# Onsager's bound, improved by the squares of the random-phase approximation: 5 electrons in 4 orbitals of the radical cation of thiazole

C₃H₃NS⁺, the radical cation of thiazole (SMILES c1cscn1, with its heavy atoms numbered from the left). Bond lengths in Å: C1–C2 1.39; C2–S 1.69; C4–N 1.27; C1–N 1.34. We keep 5 electrons in 4 delocalized ROHF/6-31G orbitals of the doublet, named by their main parts, and freeze the other 38. Filled in the mean field: 1 = π(C1–N–C4) + π(C2–S), 2 = π(C1–N–C4) − π(C2–S). Half filled: 3 = p(C1) + p(C2) − p(C4). Empty: 4 = π*(C4–N). The exchange integrals (pq|pq) listed below are rounded up, to keep the repulsion positive.

H = Σ h_pq E_pq + ½ Σ (pq|rs) (E_pq E_rs − δ_qr E_ps), where E_pq = a†_p↑ a_q↑ + a†_p↓ a_q↓. It is defined by these rounded integrals, in millihartree, with h_pq = h_qp and (pq|rs) = (qp|rs) = (rs|pq). Any others are zero.
h11 = −1958, h22 = −1791, h33 = −1717, h44 = −1541, h12 = −38, h13 = −8, h14 = 23, h23 = 16, h24 = 46, h34 = 18
(11|11) = 354, (11|22) = 314, (11|33) = 304, (11|44) = 384, (22|22) = 351, (22|33) = 278, (22|44) = 313, (33|33) = 362, (33|44) = 295, (44|44) = 478
(12|12) = 96, (13|13) = 66, (14|14) = 80, (23|23) = 25, (24|24) = 61, (34|34) = 50
(11|12) = 51, (11|13) = −20, (11|14) = −17, (11|23) = −9, (11|24) = −33, (11|34) = −17, (22|12) = −23, (22|13) = −17, (22|14) = −32, (22|23) = 12, (22|24) = 6, (22|34) = 10, (33|12) = 8, (33|13) = 46, (33|14) = 18, (33|23) = −16, (33|24) = −10, (33|34) = 17, (44|12) = 82, (44|13) = −64, (44|14) = 3, (44|23) = −20, (44|24) = −40, (44|34) = −61
(12|13) = −5, (12|14) = −25, (12|23) = −17, (12|24) = −62, (12|34) = −15, (13|14) = −13, (13|23) = −4, (13|24) = −13, (13|34) = 45, (14|23) = −6, (14|24) = 44, (14|34) = −39, (23|24) = 17, (23|34) = 3, (24|34) = −13

Proved bounds are rounded outwards, the gaps between them come from the printed numbers, and a number after “at most” is rounded up. Means, estimates and other approximate numbers below are rounded one at a time, so a list of them can miss its exact total in the last digit, and one that shows as zero may just be small. The bounds and gains that are used to compare choices come from unrounded coefficients, so a proof with rounded ones can differ from them. Choices that are combined are tuned again together, so their gains do not simply add.

The aim is to bound the lowest energy E of 5 electrons from below, by writing H as nonnegative operators plus a one-electron operator. Write E12 for E_pq with p = 1 and q = 2, n1 = E11, T12 = E12 + E21 and |A|² = A†A.

## The repulsion as a sum of squares

Measure the densities from their mean-field values: δn1 = n1 − 2, δn2 = n2 − 2, δn3 = n3 − 1 and δn4 = n4. Let X_pq be δn_p for p = q and T_pq for p < q, and W = ½ Σ (pq|rs) X_pq X_rs, summed over p ≤ q and r ≤ s. Then H − W = Σ h_pq E_pq + J − S. Here J is the mean field's Hartree potential less its Hartree energy, and S = ½ Σ (pr|rq) E_pq is the self-interaction:
J = −4011 + 1640 n1 + 1608 n2 + 1526 n3 + 1689 n4 + 64 T12 − 28 T13 − 80 T14 − 10 T23 − 64 T24 + 3 T34
S = 298 n1 + 266.5 n2 + 251.5 n3 + 334.5 n4 + 34 T12 − 15 T13 − 15.5 T14 − 11 T23 − 28 T24 − 20 T34

Completing the square in each X in turn (a Cholesky factorization) writes W as a sum of squares of Hermitian operators, whose weights are all positive: δn1 177, δn2 36, δn3 50, δn4 20, T12 7.5, T13 1.9, T14 3.6, T23 7.6, T24 1.4, T34 0.24. Dropping W, as Onsager did, leaves
H ≥ −4011 − 616 n1 − 449.5 n2 − 442.5 n3 − 186.5 n4 − 8 T12 − 21 T13 − 41.5 T14 + 17 T23 + 10 T24 + 41 T34
A one-electron operator is least when the lowest eigenvectors of its matrix are filled with two electrons each. Its eigenvalues, rounded down, are −621.8, −464.6, −433.2 and −175, so E ≥ −4011 − 2·621.8 − 2·464.6 − 433.2 = −6617. Here and below, weights and slacks are shown rounded, but the weights' signs and the bounds on the eigenvalues were checked in exact arithmetic.

## A trial state

H is small enough to diagonalize numerically, so we use the ground state and its energy to choose a short trial state, allowing up to seven configurations and 26 determinants in all. For an upper bound, mix these configurations, where |22↑0⟩ means a†_1↑ a†_1↓ a†_2↑ a†_2↓ a†_3↑ acting on the vacuum, and so on:
φ1 = |22↑0⟩
φ2 = |02↑2⟩
φ3 = |↑2↑↓⟩ − 2|↑2↓↑⟩ + |↓2↑↑⟩
φ4 = |↑↓↑2⟩ − |↓↑↑2⟩
φ5 = |20↑2⟩
φ6 = |↑202⟩
φ7 = |202↑⟩
The determinant |22↑0⟩ has the energy −2·1958 − 2·1791 − 1717 + 354 + 351 + 4·314 + 2·304 + 2·278 − 2·96 − 66 − 25 = −6373. By the Slater–Condon rules, the lower triangle of ⟨φi|H + 6373|φj⟩ is
φ1: 0
φ2: 80, 1022
φ3: −135, 135, 3090
φ4: −88, 138, −9, 2085
φ5: 61, 96, 0, 286, 948
φ6: 39, −114, −171, −2, 17, 930
φ7: −17, 0, −51, 24, 47, 0, 510
Take ψ = 50 φ1 − 4 φ2 + 2 φ3 + 3 φ4 − 4 φ5 − 2 φ6 + 2 φ7. Then ⟨ψ|H + 6373|ψ⟩ = −62999 and ⟨ψ|ψ⟩ = 2582, so E ≤ −6373 − 62999/2582 ≤ −6397.3.

## Where the slack is

Dropping W treats every X as if it could stay at zero. But in |22↑0⟩ a transition density T_ia, from an orbital i to an emptier orbital a, has ⟨T_ia²⟩ = n_i − n_a, so the loss should be near ½ Σ (n_i − n_a)(ia|ia) = 0.5·66 + 80 + 0.5·25 + 61 + 0.5·50 = 211.5. The bounds are in fact about 219.7 apart, of which ⟨W⟩ in ψ is 168.1, and 51.5 is the one-electron operator's mean in ψ above its minimum. Rounding accounts for the remaining 0.1.

## Squares that nearly vanish on the ground state

The de-excitation E_ia gives zero on the mean-field state, so a square built around it wastes little. With a little T_ia added, w E_ia + c T_ia = (w + c) E_ia + c E_ai has the form of an annihilation operator of the random-phase approximation. For any C = Σ c_pq X_pq and w > 0,
|w E_ia + C|²/w = w E_ai E_ia + ½ (T_ia C + C T_ia) + C²/w + ½ [E_ai − E_ia, C].
The two middle terms come out of W. The commutator is a one-electron operator, by [E_pq, E_rs] = δ_qr E_ps − δ_ps E_rq. The first term has to be paid for by the gap between the two orbitals' levels, which are the coefficients of n_i and n_a in the bound on H above. The operator E_ai E_ia is at most 2, and vanishes if a is empty or i is full, so for any split w = u + v with u, v ≥ 0,
2u (2 − n_i) + 2v n_a − w E_ai E_ia ≥ 0.
Subtracting this from H raises level i by 2u and lowers level a by 2v. For an estimate take C = c T_ia alone. It uses up the term ½ K T_ia² of W, where K = (ia|ia), when c + c²/w = K/2, and its commutator c (n_a − n_i) then gains c for each electron that i has more than a. The levels meet when 2w + 2c reaches their gap Δ, which gives c = KΔ/(2K + 2Δ).

| excitation i → a | K | Δ | c | w | estimated gain |
| --- | --- | --- | --- | --- | --- |
| 1 → 3 | 66 | 173.5 | 24 | 63 | 24 |
| 1 → 4 | 80 | 429.5 | 33.7 | 181 | 67 |
| 2 → 3 | 25 | 7 | 3 | 1 | 3 |
| 2 → 4 | 61 | 263 | 25 | 107 | 50 |
| 3 → 4 | 50 | 256 | 21 | 107 | 21 |

Excitations that share an orbital have to share its distance from the Fermi level, so begin with the best set that share none, leaving out any that gains under a tenth as much as the largest. That is 1 → 3 and 2 → 4, for an estimated gain of 74. Once T_ia² is used up, W can stay positive only if its other terms with T_ia go too. So each further X_pq enters C with about (ia|pq)/(1 + 2c/w), less whatever any other squares already take of that coupling. Since all the levels have to fit around one Fermi level, we take w and its split into u and v from a numerical optimization of every coefficient, and then tune them to suit this rule for C.

For 1 → 3 take u = 61 and v = 0:
244 − 122 n1 − 61 E31E13 ≥ 0
|61 E13 + C13|²/61 ≥ 0, with C13 = 23.4 T13 − 13 δn1 − 9 δn2 + 26 δn3 − 38 δn4 − 6 T12 − 5 T14 − T23 − 2.8 T24 + 25 T34
½ [E31 − E13, C13] = −23.4 n1 + 23.4 n3 + 0.5 T12 − 19.5 T13 − 12.5 T14 − 3 T23 − 2.5 T34

For 2 → 4 take u = 0 and v = 45:
90 n4 − 45 E42E24 ≥ 0
|45 E24 + C24|²/45 ≥ 0, with C24 = 20.4 T24 − 18 δn1 + 3 δn2 − 4 δn3 − 23 δn4 − 33 T12 − 4.2 T13 + 23 T14 + 9 T23 − 6 T34
½ [E42 − E24, C24] = −20.4 n2 + 20.4 n4 − 11.5 T12 − 16.5 T14 + 3 T23 + 13 T24 + 4.5 T34

Subtract all these nonnegative operators from H. An exact Cholesky factorization confirms that what remains of W is still a sum of squares. Its terms in the T_ia² are roughly
0.23 T13² + 28 T14² + 11 T23² + 0.72 T24² + 14 T34²
Dropping it leaves
H ≥ −4255 − 470.6 n1 − 429.1 n2 − 465.9 n3 − 296.9 n4 + 3 T12 − 1.5 T13 − 12.5 T14 + 17 T23 − 3 T24 + 39 T34
Its eigenvalues, rounded down, are −480.3, −471.7, −423.1 and −287.5, so E ≥ −4255 − 2·480.3 − 2·471.7 − 423.1 = −6582.1.

The lower bound is at most 184.8 below the upper bound. Evaluating each nonnegative part in ψ shows where that slack lies.

| part | slack |
| --- | --- |
| the bound on E31E13 | 2.2 |
| the square for 1 → 3 | 12.0 |
| the bound on E42E24 | 3.8 |
| the square for 2 → 4 | 23.5 |
| what remains of W | 73.3 |
| the one-electron part | 69.9 |
| rounding of the total and of the rows above | 0.1 |

## What to add next

- A square for another excitation takes its exchange integral out of W, but competes for the same gaps.
- The bound on E_ai E_ia is loose when both electrons have moved from i to a. Squares of pair operators can put that slack to use. A plain square leaves a loss of K − 2c = K²/(K + Δ), which is roughly twice the pair's true correlation energy, so they should win back about half of that.
- Any sum q of the δn is an integer, so q(q + 1) ≥ 0 and q(q − 1) ≥ 0. Subtracting a multiple of the first spends some of W to lower those orbitals' levels, and of the second to raise them, which can leave more room for u and v.
- A leftover term in T_ia lets the one-electron part mix i and a without paying any repulsion. Centring the squares on another density adds that density's potential, which can cancel the term.

With every coefficient optimized numerically, the inequalities used so far would give about −6571.9. The table has a selection of candidates. The last column is how much each candidate would add to that, optimized in the same way (computed, not proved).

| candidate | evidence | gain |
| --- | --- | --- |
| a square for 1 → 4 | what remains of W's T14² term is 46 in ψ, and level 4 is now 174 above level 1 | 36.5 |
| a square for 2 → 3 | what remains of W's T23² term is 11 in ψ, and level 3 is now 37 below level 2 | 1.1 |
| a square for 3 → 4 | what remains of W's T34² term is 14 in ψ, and level 4 is now 169 above level 3 | 25.3 |
| pair squares for 2 → 4 | ½ K²/(K + Δ) ≈ 5.7 | 6.1 |
| a downward shift of level 2 | now at −429 | 1.1 |
| a downward shift of level 3 | now at −466 | 0.0 |
| an upward shift of level 3 | now at −466 | 1.2 |
| an upward shift of level 4 | now at −297 | 0.4 |
| new centres | T34 has the coefficient 39, and level 4 is now 169 above level 3 | 40.2 |

Go through the best candidates in order of gain, keeping each that still adds enough to those already kept, up to three now and two more in a second and last round. What counts as enough is set afresh in each round, from its best gain and the distance to the upper bound. Take new centres, a square for 1 → 4 and a square for 3 → 4, for a bound of about −6475.2.

After that the others would add: a square for 2 → 3, 4.0; pair squares for 2 → 4, 5.0; a downward shift of level 2, 0.3; a downward shift of level 3, 0.0; an upward shift of level 3, 0.7; an upward shift of level 4, 0.9. None of these is much more than a tenth of the distance to the upper bound, so stop there.

## The improved proof

Start again from Onsager's form of H, with new weights and with operators D in place of the C. The weights are found as before, and the D follow the same rule as the C. With that rule and the rounding, the proof can fall short of the optimized bound.

For 1 → 3 take u = 29 and v = 0:
116 − 58 n1 − 29 E31E13 ≥ 0
|29 E13 + D13|²/29 ≥ 0, with D13 = 17.4 T13 − 7.8 δn1 − 9.1 δn2 + 18.8 δn3 − 22.6 δn4 − 1.7 T12 − 0.8 T14 − 1.5 T23 − 1.4 T24 + 9.1 T34
½ [E31 − E13, D13] = −17.4 n1 + 17.4 n3 + 0.75 T12 − 13.3 T13 − 4.55 T14 − 0.85 T23 − 0.4 T34

For 2 → 4 take u = 10 and v = 37:
40 − 20 n2 + 74 n4 − 47 E42E24 ≥ 0
|47 E24 + D24|²/47 ≥ 0, with D24 = 19.4 T24 − 17.1 δn1 + 7.4 δn2 − 7.5 δn3 − 24.4 δn4 − 32.5 T12 − 4.4 T13 + 11 T14 + 10.6 T23 − 2.1 T34
½ [E42 − E24, D24] = −19.4 n2 + 19.4 n4 − 5.5 T12 − 16.25 T14 + 1.05 T23 + 15.9 T24 + 5.3 T34

For 1 → 4 take u = 40 and v = 11:
160 − 80 n1 + 22 n4 − 51 E41E14 ≥ 0
|51 E14 + D14|²/51 ≥ 0, with D14 = 24.6 T14 − 6.3 δn1 − 17.7 δn2 + 12.4 δn3 + 2.6 δn4 − 6.8 T12 − 2.7 T13 − 5.5 T23 + 11.9 T24 − 14 T34
½ [E41 − E14, D14] = −24.6 n1 + 24.6 n4 − 5.95 T12 + 7 T13 − 4.45 T14 − 3.4 T24 − 1.35 T34

For 3 → 4 take u = 0 and v = 45:
90 n4 − 45 E43E34 ≥ 0
|45 E34 + D34|²/45 ≥ 0, with D34 = 13.8 T34 − 10.6 δn1 + 4.1 δn2 + 7 δn3 − 29.4 δn4 − 12.7 T12 + 14.2 T13 − 6.2 T14 + 1.2 T23 − T24
½ [E43 − E34, D34] = −13.8 n3 + 13.8 n4 + 3.1 T13 + 7.1 T14 + 0.5 T23 + 0.6 T24 + 18.2 T34

To recentre, replace each X by X − x in the D and in what remains of W, and each E_ia in its square by E_ia − x_ia/2. These squares stay nonnegative, and the commutators don't change. The x are tuned numerically along with the weights, and x_ia tends to have the opposite sign to the leftover coefficient of T_ia:
−0.1 for δn1, −0.1 for δn2, 0.08 for δn3, 0.12 for δn4, −0.1 for T12, 0.34 for T13, 0.04 for T14, −0.32 for T23, 0.02 for T24, −0.36 for T34
The old squares minus the new ones is linear in the X, and joins the one-electron part. It is Σ (pq|rs) x_pq (X_rs − ½ x_rs) + ½ Σ w x_ia (T_ia − ½ x_ia). That comes to
8.5476 − 0.64 n1 − 18.78 n2 + 20.52 n3 + 8.98 n4 + 4.98 T12 + 11.87 T13 + 25.84 T14 − 12.62 T23 + 1.57 T24 − 17.34 T34

Subtract all these nonnegative operators from H. An exact Cholesky factorization confirms that what remains of W is still a sum of squares. Its terms in the T_ia² are roughly
0.12 T13² + 0.083 T14² + 9.4 T23² + 0.23 T24² + 0.18 T34²
Dropping it leaves
H ≥ −4318.4524 − 436.64 n1 − 428.88 n2 − 425.58 n3 − 421.32 n4 + 7.68 T12 − 5.93 T13 + 2.49 T14 + 3.68 T23 − 1.53 T24 + 1.91 T34
Its eigenvalues, rounded down, are −444.6, −424.2, −423.2 and −420.6, so E ≥ −4318.4524 − 2·444.6 − 2·424.2 − 423.2 = −6479.2524.

The lower bound is at most 82.0 below the upper bound. Evaluating each nonnegative part in ψ shows where that slack lies.

| part | slack |
| --- | --- |
| the bound on E31E13 | 1.1 |
| the square for 1 → 3 | 13.3 |
| the bound on E42E24 | 3.4 |
| the square for 2 → 4 | 11.6 |
| the bound on E41E14 | 2.5 |
| the square for 1 → 4 | 19.5 |
| the bound on E43E34 | 3.1 |
| the square for 3 → 4 | 9.0 |
| what remains of W | 13.9 |
| the one-electron part | 4.5 |
| rounding of the total and of the rows above | 0.1 |

## Result

So, rounding outwards, −6479.3 ≤ E ≤ −6397.3 is proved for this Hamiltonian. The window is 82.0 millihartree wide, against the 24.3 by which the upper bound lies below the mean-field determinant. Diagonalizing in floating point gives E ≈ −6400.4, which isn't part of the proof.

# The same method for 6 electrons in 5 orbitals of FeH₄

FeH₄, tetrahedral at the metal. Bond lengths in Å: Fe–H3, Fe–H5 1.60. We keep 6 electrons in 5 localized RHF/def2-SVP orbitals, and freeze the other 24. Filled in the mean field: 1 = dx²−y²(Fe), 2 = σ(Fe–H3), 3 = σ(Fe–H5). Empty: 4 = σ*(Fe–H3), 5 = σ*(Fe–H5). The exchange integrals (pq|pq) listed below are rounded up, to keep the repulsion positive.

H = Σ h_pq E_pq + ½ Σ (pq|rs) (E_pq E_rs − δ_qr E_ps), where E_pq = a†_p↑ a_q↑ + a†_p↓ a_q↓. It is defined by these rounded integrals, in units of 10 millihartree, with h_pq = h_qp and (pq|rs) = (qp|rs) = (rs|pq). Any others are zero.
h11 = −342, h22 = −249, h33 = −249, h44 = −251, h55 = −251, h14 = 1, h15 = 1, h23 = 6, h24 = −45, h25 = 17, h34 = 17, h35 = −45, h45 = 37
(11|11) = 94, (11|22) = 45, (11|33) = 45, (11|44) = 61, (11|55) = 61, (22|22) = 55, (22|33) = 28, (22|44) = 47, (22|55) = 35, (33|33) = 55, (33|44) = 35, (33|55) = 47, (44|44) = 53, (44|55) = 45, (55|55) = 53
(12|12) = 1, (13|13) = 1, (14|14) = 2, (15|15) = 2, (23|23) = 1, (24|24) = 15, (25|25) = 2, (34|34) = 2, (35|35) = 15, (45|45) = 3
(11|23) = −3, (11|24) = 19, (11|25) = −6, (11|34) = −6, (11|35) = 19, (11|45) = −10, (22|15) = −1, (22|23) = −1, (22|24) = −6, (22|25) = −2, (22|34) = −2, (22|35) = 8, (22|45) = −3, (33|14) = −1, (33|23) = −1, (33|24) = 8, (33|25) = −2, (33|34) = −2, (33|35) = −6, (33|45) = −3, (44|15) = −1, (44|23) = −2, (44|24) = 6, (44|25) = −4, (44|34) = −3, (44|35) = 11, (44|45) = −6, (55|14) = −1, (55|23) = −2, (55|24) = 11, (55|25) = −3, (55|34) = −4, (55|35) = 6, (55|45) = −6
(12|14) = 1, (13|15) = 1, (23|24) = −1, (23|25) = 1, (23|34) = 1, (23|35) = −1, (23|45) = 1, (24|25) = −1, (24|34) = −1, (24|35) = 5, (24|45) = −4, (25|34) = 1, (25|35) = −1, (25|45) = 1, (34|35) = −1, (34|45) = 1, (35|45) = −4

The aim is to bound the lowest energy E of 6 electrons from below, by writing H as nonnegative operators plus a one-electron operator.

## The repulsion as a sum of squares

Measure the densities from their mean-field values: δn1 = n1 − 2, δn2 = n2 − 2, δn3 = n3 − 2, δn4 = n4 and δn5 = n5. Then H − W = Σ h_pq E_pq + J − S.
J = −880 + 368 n1 + 256 n2 + 256 n3 + 286 n4 + 286 n5 − 2 T14 − 2 T15 − 10 T23 + 42 T24 − 20 T25 − 20 T34 + 42 T35 − 32 T45
S = 50 n1 + 37 n2 + 37 n3 + 37.5 n4 + 37.5 n5 − 2 T23 + 1.5 T24 − 5 T25 − 5 T34 + 1.5 T35 − 7 T45

Completing the square in each X in turn (a Cholesky factorization) writes W as a sum of squares of Hermitian operators, whose weights are all positive: δn1 47, δn2 17, δn3 16, δn4 1.9, δn5 1.7, T12 0.50, T13 0.50, T14 0.45, T15 0.45, T23 0.43, T24 1.8, T25 0.21, T34 0.29, T35 1.0, T45 0.44. Dropping W, as Onsager did, leaves
H ≥ −880 − 24 n1 − 30 n2 − 30 n3 − 2.5 n4 − 2.5 n5 − T14 − T15 − 2 T23 − 4.5 T24 + 2 T25 + 2 T34 − 4.5 T35 + 12 T45
Its eigenvalues, rounded down, are −32.16, −30.63, −24.06, −11.88 and 9.7, so E ≥ −880 − 2·32.16 − 2·30.63 − 2·24.06 = −1053.7.

## A trial state

H is small enough to diagonalize numerically, so we use the ground state and its energy to choose a short trial state, allowing up to seven configurations and 26 determinants in all. For an upper bound, mix these configurations, where |2↑↓02⟩ means a†_1↑ a†_1↓ a†_2↑ a†_3↓ a†_5↑ a†_5↓ acting on the vacuum, and so on:
φ1 = |22200⟩
φ2 = |22002⟩ + |20220⟩
φ3 = |2↑↑↓↓⟩ + |2↑↓↑↓⟩ − 2|2↑↓↓↑⟩ − 2|2↓↑↑↓⟩ + |2↓↑↓↑⟩ + |2↓↓↑↑⟩
φ4 = |2↑↓20⟩ − |2↓↑20⟩ + |2↑↓02⟩ − |2↓↑02⟩
φ5 = |220↑↓⟩ − |220↓↑⟩ + |202↑↓⟩ − |202↓↑⟩
φ6 = |22↑0↓⟩ − |22↓0↑⟩ + |2↑2↓0⟩ − |2↓2↑0⟩
φ7 = |22↑↓0⟩ − |22↓↑0⟩ + |2↑20↓⟩ − |2↓20↑⟩
The determinant |22200⟩ has the energy −2·342 − 2·249 − 2·249 + 94 + 55 + 55 + 4·45 + 4·45 + 4·28 − 2·1 − 2·1 − 2·1 = −1010. By the Slater–Condon rules, the lower triangle of ⟨φi|H + 1010|φj⟩ is
φ1: 0
φ2: 30, 164
φ3: −30, −48, 1056
φ4: 4, −16, 72, 280
φ5: −4, 24, −48, −8, 356
φ6: 4, 52, −48, 16, −20, 232
φ7: 0, −12, 36, 4, 72, 40, 144
Take ψ = 200 φ1 − 37 φ2 + 5 φ3 − 6 φ4 + 7 φ5 + 7 φ6 − 8 φ7. Then ⟨ψ|H + 1010|ψ⟩ = −279104 and ⟨ψ|ψ⟩ = 43830, so E ≤ −1010 − 279104/43830 ≤ −1016.36.

## Where the slack is

Dropping W treats every X as if it could stay at zero. But in |22200⟩ a transition density T_ia, from an orbital i to an emptier orbital a, has ⟨T_ia²⟩ = n_i − n_a, so the loss should be near ½ Σ (n_i − n_a)(ia|ia) = 2 + 2 + 15 + 2 + 2 + 15 = 38. The bounds are in fact about 37.34 apart, of which ⟨W⟩ in ψ is 29.45, and 7.88 is the one-electron operator's mean in ψ above its minimum. Rounding accounts for the remaining 0.01.

## Squares that nearly vanish on the ground state

| excitation i → a | K | Δ | c | w | estimated gain |
| --- | --- | --- | --- | --- | --- |
| 1 → 4 | 2 | 21.5 | 0.91 | 9.8 | 1.8 |
| 1 → 5 | 2 | 21.5 | 0.91 | 9.8 | 1.8 |
| 2 → 4 | 15 | 27.5 | 4.85 | 8.9 | 9.7 |
| 2 → 5 | 2 | 27.5 | 0.93 | 12.8 | 1.9 |
| 3 → 4 | 2 | 27.5 | 0.93 | 12.8 | 1.9 |
| 3 → 5 | 15 | 27.5 | 4.85 | 8.9 | 9.7 |

Excitations that share an orbital have to share its distance from the Fermi level, so begin with the best set that share none, leaving out any that gains under a tenth as much as the largest. That is 2 → 4 and 3 → 5, for an estimated gain of 19.4. Once T_ia² is used up, W can stay positive only if its other terms with T_ia go too. So each further X_pq enters C with about (ia|pq)/(1 + 2c/w), less whatever any other squares already take of that coupling.

For 2 → 4 take u = 2.5 and v = 0:
10 − 5 n2 − 2.5 E42E24 ≥ 0
|2.5 E24 + C24|²/2.5 ≥ 0, with C24 = 3.18 T24 + 4.6 δn1 − 2.1 δn2 + 2.6 δn3 + 1.2 δn4 + 2.9 δn5 − 0.2 T23 − 0.2 T25 − 0.2 T34 + 0.69 T35 − T45
½ [E42 − E24, C24] = −3.18 n2 + 3.18 n4 + 0.1 T23 − 1.65 T24 + 0.5 T25 − 0.1 T34 − 0.1 T45

For 3 → 5 take u = 2.6 and v = 0:
10.4 − 5.2 n3 − 2.6 E53E35 ≥ 0
|2.6 E35 + C35|²/2.6 ≥ 0, with C35 = 3.22 T35 + 4.7 δn1 + 2.6 δn2 − 2.1 δn3 + 2.9 δn4 + 1.3 δn5 − 0.2 T23 + 0.72 T24 − 0.2 T25 − 0.2 T34 − T45
½ [E53 − E35, C35] = −3.22 n3 + 3.22 n5 + 0.1 T23 − 0.1 T25 + 0.5 T34 − 1.7 T35 − 0.1 T45

Subtract all these nonnegative operators from H. An exact Cholesky factorization confirms that what remains of W is still a sum of squares. Its terms in the T_ia² are roughly
1.0 T14² + 1.0 T15² + 0.076 T24² + 0.97 T25² + 0.97 T34² + 0.10 T35²
Dropping it leaves
H ≥ −900.4 − 24 n1 − 21.82 n2 − 21.58 n3 − 5.68 n4 − 5.72 n5 − T14 − T15 − 2.2 T23 − 2.85 T24 + 1.6 T25 + 1.6 T34 − 2.8 T35 + 12.2 T45
Its eigenvalues, rounded down, are −24.1, −23.94, −23.19, −14.21 and 6.61, so E ≥ −900.4 − 2·24.1 − 2·23.94 − 2·23.19 = −1042.86.

The lower bound is at most 26.50 below the upper bound.

| part | slack |
| --- | --- |
| the bound on E42E24 | 0.21 |
| the square for 2 → 4 | 4.65 |
| the bound on E53E35 | 0.22 |
| the square for 3 → 5 | 4.56 |
| what remains of W | 8.55 |
| the one-electron part | 8.31 |

## What to add next

With every coefficient optimized numerically, the inequalities used so far would give about −1042.52. The table has a selection of candidates. The last column is how much each candidate would add to that, optimized in the same way (computed, not proved).

| candidate | evidence | gain |
| --- | --- | --- |
| a square for 1 → 4 | what remains of W's T14² term is 1.9 in ψ, and level 4 is now 18.3 above level 1 | 1.16 |
| a square for 1 → 5 | what remains of W's T15² term is 1.9 in ψ, and level 5 is now 18.3 above level 1 | 1.16 |
| a square for 2 → 5 | what remains of W's T25² term is 1.8 in ψ, and level 5 is now 16.1 above level 2 | 0.57 |
| a square for 3 → 4 | what remains of W's T34² term is 1.8 in ψ, and level 4 is now 15.9 above level 3 | 0.57 |
| pair squares for 2 → 4 | ½ K²/(K + Δ) ≈ 2.65 | 1.76 |
| pair squares for 3 → 5 | ½ K²/(K + Δ) ≈ 2.65 | 1.76 |
| a downward shift of levels 3 and 5 | now at −21.6 and −5.7 | 0.00 |
| an upward shift of levels 3 and 5 | now at −21.6 and −5.7 | 0.00 |
| new centres | T24 has the coefficient −2.9, and level 4 is now 16.1 above level 2 | 9.45 |

Take new centres, for a bound of about −1033.07.

After that the others would add: a square for 1 → 4, 1.24; a square for 1 → 5, 1.24; a square for 2 → 5, 0.55; a square for 3 → 4, 0.55; pair squares for 2 → 4, 1.27; pair squares for 3 → 5, 1.27; a downward shift of levels 3 and 5, 0.00; an upward shift of levels 3 and 5, 0.00. None of these is much more than a tenth of the distance to the upper bound, so stop there.

## The improved proof

Start again from Onsager's form of H, with new weights and with operators D in place of the C.

For 2 → 4 take u = 4.9 and v = 0:
19.6 − 9.8 n2 − 4.9 E42E24 ≥ 0
|4.9 E24 + D24|²/4.9 ≥ 0, with D24 = 4.01 T24 + 6.3 δn1 − 2.8 δn2 + 3.4 δn3 + 1.7 δn4 + 3.9 δn5 − 0.3 T23 − 0.3 T25 − 0.3 T34 + 0.96 T35 − 1.3 T45
½ [E42 − E24, D24] = −4.01 n2 + 4.01 n4 + 0.15 T23 − 2.25 T24 + 0.65 T25 − 0.15 T34 − 0.15 T45

For 3 → 5 take u = 4.6 and v = 0:
18.4 − 9.2 n3 − 4.6 E53E35 ≥ 0
|4.6 E35 + D35|²/4.6 ≥ 0, with D35 = 3.93 T35 + 6.1 δn1 + 3.4 δn2 − 2.7 δn3 + 3.8 δn4 + 1.6 δn5 − 0.3 T23 + 0.9 T24 − 0.3 T25 − 0.3 T34 − 1.3 T45
½ [E53 − E35, D35] = −3.93 n3 + 3.93 n5 + 0.15 T23 − 0.15 T25 + 0.65 T34 − 2.15 T35 − 0.15 T45

To recentre, replace each X by X − x in the D and in what remains of W, and each E_ia in its square by E_ia − x_ia/2. The x are tuned numerically along with the weights, and x_ia tends to have the opposite sign to the leftover coefficient of T_ia:
−0.2 for δn2, −0.2 for δn3, 0.2 for δn4, 0.2 for δn5, 0.12 for T14, 0.12 for T15, 0.38 for T23, −0.06 for T24, −0.12 for T25, −0.12 for T34, −0.06 for T35, −0.36 for T45
The old squares minus the new ones is linear in the X, and joins the one-electron part. It is Σ (pq|rs) x_pq (X_rs − ½ x_rs) + ½ Σ w x_ia (T_ia − ½ x_ia). That comes to
−19.86555 + 8.02 n1 + 0.74 n2 + 0.74 n3 + 4.3 n4 + 4.3 n5 + 0.12 T12 + 0.12 T13 + 0.24 T14 + 0.24 T15 − 0.5 T23 + 2.953 T24 − 0.82 T25 − 0.82 T34 + 2.962 T35 − 1.66 T45

Subtract all these nonnegative operators from H. An exact Cholesky factorization confirms that what remains of W is still a sum of squares. Its terms in the T_ia² are roughly
1.0 T14² + 1.0 T15² + 0.032 T24² + 0.96 T25² + 0.96 T34² + 0.024 T35²
Dropping it leaves
H ≥ −937.86555 − 15.98 n1 − 15.45 n2 − 16.13 n3 − 2.21 n4 − 2.13 n5 + 0.12 T12 + 0.12 T13 − 0.76 T14 − 0.76 T15 − 2.8 T23 + 0.703 T24 + 0.68 T25 + 0.68 T34 + 0.612 T35 + 10.64 T45
Its eigenvalues, rounded down, are −18.7, −16.01, −12.98, −12.81 and 8.58, so E ≥ −937.86555 − 2·18.7 − 2·16.01 − 2·12.98 = −1033.24555.

The lower bound is at most 16.89 below the upper bound.

| part | slack |
| --- | --- |
| the bound on E42E24 | 0.41 |
| the square for 2 → 4 | 2.97 |
| the bound on E53E35 | 0.38 |
| the square for 3 → 5 | 3.08 |
| what remains of W | 8.59 |
| the one-electron part | 1.44 |
| rounding of the total and of the rows above | 0.02 |

## Result

So, rounding outwards, −1033.25 ≤ E ≤ −1016.36 is proved for this Hamiltonian. The window is 16.89 wide (about 169 millihartree), against the 6.36 by which the upper bound lies below the mean-field determinant. Diagonalizing in floating point gives E ≈ −1016.97, which isn't part of the proof.